Temple and Schur bounds for Cu₃Cr₂ as a 5-site fragment of the triangular lattice

Sites 1, 3, 4 are Cu²⁺ (s = 1/2); sites 2, 5 are Cr³⁺ (s = 3/2). H = Σ J Sᵢ·Sⱼ over 6 bonds (model values, cm⁻¹):
J = 24 on 3–4
J = 10 on 1–2, 2–3, 2–4, 4–5
J = 9 on 3–5
Bound E(S), the lowest energy of total spin S, and find the ground state's spin.

Bounds are rounded outwards (lower ones down, upper ones up), and the squared elements w and the terms of Schur's sum are rounded up. Errors and differences come from the printed numbers.

With S(…) summing spins, H is H₀ = 10 S₁·S₂ + 24 S₃·S₄ + 10 S(1,2,5)·S(3,4) plus V = −10 S₁·S₃ − 10 S₁·S₄ − S₃·S₅. If S(1,2), S(1,2,5) and S(3,4) have spins a, b and c, H₀ has Kambe's levels ε = 5 a(a+1) − 5 b(b+1) + 7 c(c+1) + 5 S(S+1) − 40.5. Piece by piece,
  −10 S₁·S₃ ≥ −10×(1/2)×(1/2) = −2.5
  −10 S₁·S₄ ≥ −10×(1/2)×(1/2) = −2.5
  −S₃·S₅ ≥ −(1/2)×(3/2) = −0.75
So V ≥ −2.5 − 2.5 − 0.75 = −5.75.

By Weyl, a sector's nth level is at least its nth ε − 5.75; ρ is this bound for n = 2. Its first Kambe state has ⟨H⟩ = η ≥ E, where each bond of V adds J × projection factors × the dot product of the groups it joins. V's squared elements w to other states follow from 6j symbols, and only nonzero ones are listed. Temple gives E ≥ η − Σw/(ρ − η) if η < ρ. The Schur complement gives E ≥ L if L < ρ and Σ w/(ε − 5.75 − L) ≤ η − L.

S = 3/2, 8 multiplets: (a, b, c) = (1, 5/2, 1) at ε = −41.5, (1, 3/2, 0) at −30.5, (2, 5/2, 1) at −21.5, (1, 3/2, 1) at −16.5, …
  η = −41.5 − 10×(−1/10)×(1/2)×(−7/2) − 10×(−1/10)×(1/2)×(−7/2) − 1×(1/2)×(3/5)×(−7/2) = −43.95, and ρ = −36.25.
  To (1, 3/2, 0) at −30.5: w = (−10 + 10 − 4×1)²×9/640 = 0.225
  To (2, 5/2, 1) at −21.5: w = (−10 − 10)²×63/1600 = 15.75
  To (1, 3/2, 1) at −16.5: w = (−10 − 10 − 4×1)²×27/3200 = 4.86
  To (2, 3/2, 1) at 3.5: w = (−10 − 10)²×9/3200 = 1.125
  Temple: E ≥ −43.95 − 21.96/7.7 ≥ −46.802.
  Schur: L = −45.097 works, as 0.225/8.847 + 15.75/17.847 + 4.86/22.847 + 1.125/42.847 ≤ 0.02544 + 0.88251 + 0.21272 + 0.02626 = 1.14693 ≤ 1.147.

S = 1/2, 6 multiplets: (a, b, c) = (1, 3/2, 1) at ε = −31.5, (1, 1/2, 0) at −30.5, (1, 1/2, 1) at −16.5, (2, 3/2, 1) at −11.5, …
  η = −31.5 − 10×(−1/15)×(1/2)×(−5/2) − 10×(−1/15)×(1/2)×(−5/2) − 1×(1/2)×(11/15)×(−5/2) = −32.25, and ρ = −36.25.
  To (1, 1/2, 0) at −30.5: w = (−10 + 10 − 4×1)²×5/192 < 0.4167
  To (1, 1/2, 1) at −16.5: w = (−10 − 10 − 4×1)²×5/576 = 5
  To (2, 3/2, 1) at −11.5: w = (−10 − 10)²×1/12 < 33.34
  To (2, 1/2, 1) at 3.5: w = (−10 − 10)²×1/192 < 2.084
  Temple fails, as η ≥ ρ.
  Schur: L = −36.453 works, as 0.4167/0.203 + 5/14.203 + 33.34/19.203 + 2.084/34.203 ≤ 2.0528 + 0.3521 + 1.7362 + 0.061 = 4.2021 ≤ 4.203.

S = 5/2, 7 multiplets: (a, b, c) = (2, 7/2, 1) at ε = −31.5, (1, 5/2, 0) at −30.5, (1, 5/2, 1) at −16.5, (2, 5/2, 0) at −10.5, …
  η = −31.5 − 10×(1/7)×(1/2)×(−9/2) − 10×(1/7)×(1/2)×(−9/2) − 1×(1/2)×(3/7)×(−9/2) = −675/28, between −24.1072 and −24.1071, and ρ = −36.25.
  To (1, 5/2, 1) at −16.5: w = (−10 − 10)²×5/56 < 35.72
  To (2, 5/2, 0) at −10.5: w = (−10 + 10 + 4×1)²×1/56 < 0.2858
  To (2, 5/2, 1) at 3.5: w = (−10 − 10 + 4×1)²×5/392 < 3.266
  Temple fails, as η ≥ ρ.
  Schur: L = −36.251 works, as 35.72/14.001 + 0.2858/20.001 + 3.266/34.001 ≤ 2.5513 + 0.0143 + 0.0961 = 2.6617 ≤ 12.1438. Only L < ρ stops L from rising, although V doesn't couple the first state to the second.

Diagonalization certifies −44.61279 ≤ E(3/2) ≤ −44.61278. Errors from that upper end, relative to η − E ≈ −43.95 + 44.61278 = 0.66278, with Schur and Ritz keeping the lowest Kambe states exactly:
  Weyl: ≥ −47.25 (398%)
  Temple: ≥ −46.802 (330%)
  1 state: ≥ −45.097 (73%), ≤ −43.95 (100%)
  2 states: ≥ −45.093 (72%), ≤ −43.966 (97.6%)
  3 states: ≥ −44.633 (3.1%), ≤ −44.506 (16%)
  5 states: ≥ −44.6169 (0.62%), ≤ −44.596 (2.5%)
  7 states: ≥ −44.61280 (<0.01%), ≤ −44.61270 (0.012%)
Second-order perturbation theory, −43.95 − 0.225/11 − 15.75/20 − 4.86/25 − 1.125/45 ≈ −44.977, is too low by 55% of η − E.

For other spins Weyl gives E(7/2) ≥ −16.25 from (2, 7/2, 0), E(9/2) ≥ 42.75 from (2, 7/2, 1). So S = 3/2 is lowest, by between −36.453 + 44.61278 = 8.15978 and −32.25 + 44.61279 = 12.36279 cm⁻¹.